Bosons with frustrated hopping on the Cairo pentagonal lattice at filling 1/4

Each site of the infinite Cairo pentagonal lattice holds any number of bosons, n = b†b. An A site (1/3 of all) has 4 AB bonds, and a B site has 2 AB bonds and 1 BB bond.
H = Σ_AB K_ij + 3 Σ_BB K_ij + Σ u_i, with K_ij = b_i†b_j + h.c. and u = 30n(n − 1).
Bound e, the lowest energy per site at mean density ⟨n⟩ = 1/4.

Bounds and percentage ranges are rounded outwards (lower ends down, upper ends up). Gaps and other percentages come from the printed numbers.

Anderson's bound writes H as a sum of overlapping cluster Hamiltonians h, each at least its lowest level. A chemical potential handles the density: replacing u by v = u + 4.5n shifts e by 1.125. Each h conserves N = Σ n, so small N can be diagonalized (levels at or near the minimum are rounded down, to certified floors). For the tail of large N, h is bounded by a sum of one-site floors, since ±K_ij ≤ n_i + n_j.
An AB bond, from A to B, has h = K₁₂ + ¼v₁ + 0.2v₂. On |0, 2⟩, |1, 1⟩, |2, 0⟩ it is [13.8, √2, 0; √2, 2.025, √2; 0, √2, 69/4]. For N = 0…2 the lowest levels are 0, 0.006, 1.73. For whole n the floor is 7.5n² − 7.375n ≥ 0.2n − 0.075 on A and 6n² − 6.1n ≥ 0.2n − 0.3 on B, so h ≥ 0.2N − 0.375, which is at least 0.025 from N = 2 on.
A BB bond has h = 3K₁₂ + 0.6(v₁ + v₂). On |0, 2⟩, |1, 1⟩, |2, 0⟩ it is [41.4, 3√2, 0; 3√2, 5.4, 3√2; 0, 3√2, 41.4]. For N = 0…2 the lowest levels are 0, −0.3001, 4.426. For whole n the floor is 18n² − 18.3n ≥ 40n − 44.6 on each end, so h ≥ 40N − 89.2, which is at least 30.8 from N = 3 on.
So e ≥ −1.125 + 4/3 × 0 + 1/3 × (−0.3001) ≥ −1.226.

For the star of bonds around an A site, let h be 0.99u + 3.79n at the centre, plus the mean of 2u + 1.58n + 4K over its 4 AB neighbours. For N = 0…5 the lowest levels are 0, −0.531, −0.5329, −0.166, 0.584, 4.944. For whole n the floor is 29.7n² − 29.91n ≥ 30n − 30.21 on the centre and 15n² − 15.605n ≥ 30n − 31.21 on each of 4 tips, so h ≥ 30N − 155.05, which is at least 24.95 from N = 6 on.
For the star of bonds around a B site, let h be 1.5n at the centre, plus the mean of 0.005u over its 2 AB neighbours, plus 1.5n + 1.5K for its BB neighbour. For N = 0…2 the lowest levels are 0, −0.0001, −0.0001. For whole n the floor is 0 ≥ 0 on the centre, 0.075n² − 0.075n ≥ 0 on each of 2 tips and 0 ≥ 0 on one tip, so h ≥ 0 for all N.
The stars add up to H with u replaced by u + 3.79n, so e ≥ −0.9475 + 1/3 × (−0.5329) + 2/3 × (−0.0001) ≥ −1.126.

Trial states bound e from above. The best Gutzwiller product of one-site states that was found has probabilities P(0), P(1), … ≈ 0.805, 0.195, <0.001, … with |⟨b⟩| = 0.40 on A, and 0.723, 0.277, <0.001, … with |⟨b⟩| = 0.46 on B; its phases are optimized over a 12-site cell. From its unrounded amplitudes, on-site energy 0.023 and hopping −0.783 give e ≤ −0.760. Products of clusters of 2 and 1 sites, holding all the BB bonds, give −0.860. Those of 4 and 2 sites, holding 1/4 of the AB bonds and all the BB bonds, give −0.872.

In the table, a cluster's bonds first have equal weights within a class, each with its share of its ends. Then each u, n and bond gets its own weight. The chemical potential is optimized for every entry. Sectors up to the listed N (lower for a row's smaller clusters) are certified one by one. Gaps from the reweighted bounds to −0.872 are relative to T = 0.877, the size of the hopping energy in the cluster product.
clusters | sites | N ≤ | states in the largest sector | e ≥ (equal) | e ≥ (reweighted) | gap | seconds
bonds | 2, 2 | 24 | 25 | −1.224 | −1.176 | 35% | 0.7
pairs of adjacent bonds of one class + BB bonds | 3, 3, 2 | 5 | 21 | −1.224 | −1.176 | 35% | 0.3
stars | 5, 4 | 8 | 495 | −1.184 | −1.125 | 29% | 1
pentagons | 5 | 8 | 495 | −1.082 | −0.991 | 14% | 0.7

Once averaged over the lattice's symmetries, a state has the same ⟨n⟩, ⟨u⟩ and ⟨K⟩ throughout each class, and reweighting exploits that. The optimum of the equally weighted pentagons has these uncertified averages:
part | averages | its best share of the class's u or K
α: 2 A sites of degree 2 | ⟨n⟩ = 0.08, ⟨u⟩ = 0.000 | 1.00
β: 2 B sites of degree 2 | ⟨n⟩ = 0.42, ⟨u⟩ = 0.000 | 0.81
γ: 1 B site of degree 2 | ⟨n⟩ = 0.00, ⟨u⟩ = 0.000 | 0.19
2 AB bonds α–β | ⟨K⟩ = −0.37 | 0.51
2 AB bonds α–γ | ⟨K⟩ = 0.00 | 0.49
1 BB bond β–β | ⟨K⟩ = −0.83 | 1.00
After reweighting, ⟨u⟩ = 0.004 on A sites, ⟨u⟩ = 0.000 to 0.001 on B sites, ⟨K⟩ = −0.28 on AB bonds and ⟨K⟩ = −0.61 on BB bonds. Leaving the weights of n, of u or of the bonds unoptimized gives −1.014, −0.991 or −0.991. With all weights free, also making equivalent sites agree on every P(n) up to n = 4 adds nothing visible. At the reweighted optimum (−0.991) the 5-site cluster has N = 1 and 2 with weights 0.81 and 0.19. Thus −0.991 ≤ e ≤ −0.872, and the Gutzwiller bound is too high by 12% to 27% of T.

With the hopping scaled by s, using reweighted pentagons:
s | e ≥ | Gutzwiller e ≤ | its largest |⟨b⟩|
1/4 | −0.248 | −0.185 | 0.45
1/2 | −0.495 | −0.374 | 0.46
3/4 | −0.743 | −0.565 | 0.46
5/4 | −1.239 | −0.957 | 0.47
3/2 | −1.488 | −1.156 | 0.47
2 | −1.985 | −1.563 | 0.48
As e is concave in s, the true hopping energy at s = 1 is at least (−1.985 + 0.872)/1 = −1.113 and at most (−0.872 + 0.248)/0.75 = −0.832.